Proving the ground-state spin of a seven-site cluster with 12 bonds as the repulsion varies

The seven sites have one orbital each, and the 12 bonds are 1–2–…–7, 1–7, 2–5, 2–7, 3–5, 3–6 and 4–7. The Hamiltonian is H = −t Σ hᵢⱼ + U Σ nᵢ↑nᵢ↓, where hᵢⱼ = Σσ (c†ᵢσ cⱼσ + h.c.) hops along a bond. Here t = 1, so energies are in units of t.

E(S) is the finite model's lowest energy with six electrons and total spin S. Which spin is lowest at each point of 0 ≤ U ≤ 1.5?

Lower bounds are rounded down, intervals where the spin is proved are rounded inwards, and those that contain a crossing outwards. Percentages come from the printed intervals.

The one-electron levels are −3.557, −1.222, −0.141, 0, 1, 1.201 and 2.719, so six free electrons close a shell below a gap of 0.141. Values on a grid prove nothing in between, but each E is a minimum of functions linear in U, and so is concave. It therefore lies above the chord through any two lower bounds, between their points, and below the straight line ⟨H(U)⟩ of any one trial state, whose slope is that state's number of doubly occupied sites. The lower bounds below come from verified Cholesky factorizations (the numbers of multiplets are 490 for S = 0 and 588 for S = 1; 0.4 s in all), and the lines from the lowest state at each point, rounded upwards.

U | E(0) ≥ | line above E(0) | E(1) ≥ | line above E(1) | other spins ≥
0 | −9.8403 | −9.8402 + 1.3842U | −9.6994 | −9.6993 + 1.0608U | −7.4770
0.5 | −9.1926 | −9.7975 + 1.2101U | −9.1895 | −9.6789 + 0.9791U | −7.1125
0.52 | −9.1684 | −9.7942 + 1.2037U | −9.1700 | −9.6772 + 0.9758U | −7.0983
1.5 | −8.1272 | −9.5298 + 0.9352U | −8.2913 | −9.5194 + 0.8189U | −6.4411

The lines above E(1) from U = 0.52 and 1.5 meet at U ≈ 1.00574, at a height of −8.6958. The nearest rival chord, under E(0), is at −8.6523 there and clears both ends too, so S = 1 on that whole interval. Between U = 0.5 and 0.52, the chord under E(1) minus the line −9.7975 + 1.2101U above E(0) goes from 0.00295 to −0.001752, which gives S = 0 from 0.5 up to 0.5125. Between U = 0.52 and 0.5, the chord under E(0) minus the line −9.6772 + 0.9758U above E(1) goes from 0.001384 to −0.0033, which gives S = 1 from 0.52 down to 0.515. The points were chosen one at a time, each near the middle of a long stretch that was still open. Using every interval's chords and the lines from its two ends, they decide this much:

point added | proved | share of the range left open
0 and 1.5 | S = 0 on (0, 0.31); S = 1 on (1, 1.5) | 46%
0.5 | S = 0 on (0, 0.509); S = 1 on (0.538, 1.5) | 1.9%
0.52 | S = 0 on (0, 0.5125); S = 1 on (0.5141, 1.5) | 0.11%

The singlet and the triplet cross somewhere in 0.5125 ≤ U ≤ 0.5141. At U = 0.52 their lines' slopes are 1.2037 and 0.9758, so raising U favours the triplet.